Masses 1, 1 and 2 with charges 1, 2 and 1 in a 3D trap, at coupling 0.2

In the 3D continuum (ħ = 1), with no exchange symmetry imposed,
H = p₁²/2 + p₂²/2 + p₃²/4 + r₁²/2 + r₂² + r₃²/2 + 0.4/r₁₂ + 0.2/r₁₃ + 0.4/r₂₃.
Bound the lowest energy E.

Final and intermediate bounds are rounded outwards (lower ones down, upper ones up), with their coefficients rounded in the safe direction. Gaps come from the printed bounds.

1. No repulsion. Dropping the positive repulsion leaves independent oscillators, so E ≥ (3/2)(1 + √2 + √2/2) ≥ 4.681.

2. Tangents. By convexity in r², g/r ≥ 3g/(2d) − gr²/(2d³):
d = 1.7: 0.4/r₁₂ ≥ 0.3529 − 0.082r₁₂²/2
d = 1.7: 0.2/r₁₃ ≥ 0.1764 − 0.041r₁₃²/2
d = 1.5: 0.4/r₂₃ ≥ 0.4 − 0.119r₂₃²/2
The potential is then at least 0.9293 + Σ Kᵢⱼrᵢ·rⱼ/2, with K = [0.877, 0.082, 0.041; 0.082, 1.799, 0.119; 0.041, 0.119, 0.84].

3. A sum of squares. For symmetric B and the mass matrix M, Σ ‖(∇ⱼ + (Br)ⱼ)ψ‖²/(2mⱼ) ≥ 0 says that the kinetic energy plus r·BM⁻¹Br/2 is at least (3/2)Σ Bᵢᵢ/mᵢ. B = [0.92, 0.04, 0.02; 0.04, 1.33, 0.06; 0.02, 0.06, 1.28] leaves
K − BM⁻¹B = [0.0288, −0.0086, 0.0074; −0.0086, 0.0267, 0; 0.0074, 0, 0.0168],
which is diagonally dominant, hence nonnegative. Dropping it, E ≥ 0.9293 + (3/2)(0.92 + 1.33 + 1.28/2) ≥ 5.264.

4. A Gaussian trial state. In exp(−r·Cr/20), ⟨pᵢ²⟩ = 0.15Cᵢᵢ, and each Cartesian component has the covariance 5C⁻¹. A component of rᵢⱼ has the variance σ² = 5(C⁻¹ᵢᵢ + C⁻¹ⱼⱼ − 2C⁻¹ᵢⱼ), and ⟨1/rᵢⱼ⟩ = √(2/π)/σ. Take C = [9, 0, 0; 0, 13, 1; 0, 1, 13], whose leading minors are 9, 117, 1512, with C⁻¹ = [168, 0, 0; 0, 117, −9; 0, −9, 117]/1512.
Kinetic energy: 0.075(9 + 13 + 13/2) = 2.1375
Trap: (15/2)(168 + 2·117 + 117)/1512 ≤ 2.5745
Repulsion: √(604.8/π)·(0.4/√285 + 0.2/√285 + 0.4/√252) ≤ 0.8428
So E ≤ 2.1375 + 2.5745 + 0.8428 ≤ 5.555.

Result: 5.264 ≤ E ≤ 5.555. The gap is 33.3% of the trial energy's rise above step 1, 0.874.

Second case. With no exchange symmetry imposed,
H = p₁²/2 + p₂²/2 + p₃²/4 + r₁²/2 + r₂² + r₃²/2 + 1/r₁₂ + 0.5/r₁₃ + 1/r₂₃.

1. No repulsion. As in the last case.

2. Tangents. By convexity in r², g/r ≥ 3g/(2d) − gr²/(2d³):
d = 1.8: 1/r₁₂ ≥ 0.8333 − 0.172r₁₂²/2
d = 2: 0.5/r₁₃ ≥ 0.375 − 0.063r₁₃²/2
d = 1.7: 1/r₂₃ ≥ 0.8823 − 0.204r₂₃²/2
The potential is then at least 2.0906 + Σ Kᵢⱼrᵢ·rⱼ/2, with K = [0.765, 0.172, 0.063; 0.172, 1.624, 0.204; 0.063, 0.204, 0.733].

3. A sum of squares. B = [0.86, 0.08, 0.04; 0.08, 1.26, 0.11; 0.04, 0.11, 1.19] leaves
K − BM⁻¹B = [0.0182, 0.0002, −0.004; 0.0002, 0.02395, −0.00325; −0.004, −0.00325, 0.01125],
which is diagonally dominant, hence nonnegative. Dropping it, E ≥ 2.0906 + (3/2)(0.86 + 1.26 + 1.19/2) ≥ 6.163.

4. A Gaussian trial state. Take C = [8, 1, 1; 1, 12, 1; 1, 1, 11], whose leading minors are 8, 95, 1027, with C⁻¹ = [131, −10, −11; −10, 87, −7; −11, −7, 95]/1027.
Kinetic energy: 0.075(8 + 12 + 11/2) = 1.9125
Trap: (15/2)(131 + 2·87 + 95)/1027 ≤ 2.9212
Repulsion: √(410.8/π)·(1/√238 + 0.5/√248 + 1/√196) ≤ 1.9211
So E ≤ 1.9125 + 2.9212 + 1.9211 ≤ 6.755.

Result: 6.163 ≤ E ≤ 6.755. The gap is 28.5% of the trial energy's rise above step 1, 2.074.

Third case. With no exchange symmetry imposed,
H = p₁²/2 + p₂²/2 + p₃²/4 + r₁²/2 + r₂² + r₃²/2 + 2/r₁₂ + 1/r₁₃ + 2/r₂₃.

1. No repulsion. As in the last case.

2. Tangents. By convexity in r², g/r ≥ 3g/(2d) − gr²/(2d³):
d = 2: 2/r₁₂ ≥ 1.5 − 0.25r₁₂²/2
d = 2: 1/r₁₃ ≥ 0.75 − 0.125r₁₃²/2
d = 1.8: 2/r₂₃ ≥ 1.6666 − 0.343r₂₃²/2
The potential is then at least 3.9166 + Σ Kᵢⱼrᵢ·rⱼ/2, with K = [0.625, 0.25, 0.125; 0.25, 1.407, 0.343; 0.125, 0.343, 0.532].

3. A sum of squares. B = [0.77, 0.13, 0.08; 0.13, 1.16, 0.2; 0.08, 0.2, 0.97] leaves
K − BM⁻¹B = [0.012, −0.0089, −0.0014; −0.0089, 0.0245, 0.0036; −0.0014, 0.0036, 0.01515],
which is diagonally dominant, hence nonnegative. Dropping it, E ≥ 3.9166 + (3/2)(0.77 + 1.16 + 0.97/2) ≥ 7.539.

4. A Gaussian trial state. Take C = [7, 2, 1; 2, 11, 2; 1, 2, 9], whose leading minors are 7, 73, 626, with C⁻¹ = [95, −16, −7; −16, 62, −12; −7, −12, 73]/626.
Kinetic energy: 0.075(7 + 11 + 9/2) = 1.6875
Trap: (15/2)(95 + 2·62 + 73)/626 ≤ 3.4985
Repulsion: √(250.4/π)·(2/√189 + 1/√182 + 2/√159) ≤ 3.3767
So E ≤ 1.6875 + 3.4985 + 3.3767 ≤ 8.563.

Result: 7.539 ≤ E ≤ 8.563. The gap is 26.4% of the trial energy's rise above step 1, 3.882.